Bosons with frustrated hopping on the breathing kagome lattice at filling 1/4

Each site of the infinite breathing kagome lattice (up and down triangles share corners) holds any number of bosons, n = b†b. A site has 2 up bonds and 2 down bonds.
H = Σ_up K_ij + 2 Σ_down K_ij + Σ u_i, with K_ij = b_i†b_j + h.c. and u = 2n(n − 1).
Bound e, the lowest energy per site at mean density ⟨n⟩ = 1/4.

Bounds and percentage ranges are rounded outwards (lower ends down, upper ends up). Gaps and other percentages come from the printed numbers.

Anderson's bound writes H as a sum of overlapping cluster Hamiltonians h, each at least its lowest level. A chemical potential handles the density: replacing u by v = u + 6n shifts e by 1.5. Each h conserves N = Σ n, so small N can be diagonalized (levels at or near the minimum are rounded down, to certified floors). For the tail of large N, h is bounded by a sum of one-site floors, since ±K_ij ≤ n_i + n_j.
An up bond has h = K₁₂ + (1/6)(v₁ + v₂). On |0, 2⟩, |1, 1⟩, |2, 0⟩ it is [8/3, √2, 0; √2, 2, √2; 0, √2, 8/3]. For N = 0…2 the lowest levels are 0, −0.0001, 0.306. For whole n the floor is (1/3)n² − (1/3)n ≥ 0 on each end, so h ≥ 0 for all N.
A down bond has 2 times the h of an up bond.
So e ≥ −1.5 − 0.0001 − 0.0002 ≥ −1.501.

For the star of bonds around a site, let h be 0.5u + 2.8n at the centre, plus the mean of 0.22u + 0.8n + K over its 2 up neighbours, plus the mean of 0.28u + 1.77n + 2K over its 2 down neighbours. For N = 0…6 the lowest levels are 0, −0.1266, −0.1264, −0.012, 0.216, 0.558, 1.017. For whole n the floor is n² − 1.2n ≥ 0.3n − 0.5 on the centre, 0.22n² − 0.32n ≥ 0.3n − 0.4 on each of 2 tips and 0.28n² − 0.395n ≥ 0.3n − 0.415 on each of 2 tips, so h ≥ 0.3N − 2.13, which is at least −0.03 from N = 7 on. The stars add up to H with u replaced by u + 5.37n, so e ≥ −1.3425 − 0.1266 ≥ −1.470.

Trial states bound e from above. The best Gutzwiller product of one-site states that was found has probabilities P(0), P(1), … ≈ 0.762, 0.226, 0.012, <0.001, … with |⟨b⟩| = 0.49; its phases are optimized over a 3-site cell. From its unrounded amplitudes, on-site energy 0.049 and hopping −0.721 give e ≤ −0.672. Products of clusters of 2 sites, holding 1/6 of the up bonds and 1/3 of the down bonds, give −0.675. Those of 3 sites, holding all the down bonds, give −0.682.

In the table, a cluster's bonds first have equal weights within a class, each with its share of its ends. Then each u, n and bond gets its own weight. The chemical potential is optimized for every entry. Sectors up to the listed N are certified one by one. A double star is a bond and every bond that touches it. A star's rim is the bonds among its tips. 'With all neighbours' adds every adjacent site, and all bonds among them. An asterisk means that the tail's floor is reached, so a higher N could do better. Gaps from the reweighted bounds to −0.682 are relative to T = 0.720, the size of the hopping energy in the cluster product.
clusters | sites | N ≤ | states in the largest sector | e ≥ (equal) | e ≥ (reweighted) | gap | seconds
bonds | 2, 2 | 24 | 25 | −1.501 | −1.501 | 114% | 0.4
pairs of adjacent bonds of one class | 3, 3 | 4 | 15 | −1.501 | −1.501 | 114% | 0.2
triangles | 3, 3 | 7 | 36 | −0.751 | −0.751 | 9.6% | 0.4
stars | 5 | 6 | 210 | −1.472 | −1.470 | 109% | 0.4
stars with their rims | 5 | 11 | 1365 | −0.850* | −0.751* | 9.6% | 4
double stars | 7, 7 | 7 | 1716 | −1.453* | −1.376* | 96% | 7
bonds with all neighbours | 7, 7 | 7 | 1716 | −1.438* | −1.376* | 96% | 7

For the triangles, leaving the weights of n or of u unoptimized gives −0.751 or −0.751. With all weights free, also making equivalent sites agree on every P(n) up to n = 4 adds nothing visible. Thus −0.751 ≤ e ≤ −0.682, and the Gutzwiller bound is too high by 1.3% to 11% of T.

With the hopping scaled by s, using reweighted triangles:
s | e ≥ | Gutzwiller e ≤ | its largest |⟨b⟩|
1/4 | −0.188 | −0.151 | 0.46
1/2 | −0.376 | −0.318 | 0.48
3/4 | −0.563 | −0.493 | 0.49
5/4 | −0.938 | −0.853 | 0.49
3/2 | −1.126 | −1.036 | 0.49
2 | −1.501 | −1.404 | 0.50
As e is concave in s, the true hopping energy at s = 1 is at least (−1.501 + 0.682)/1 = −0.819 and at most (−0.682 + 0.188)/0.75 < −0.658.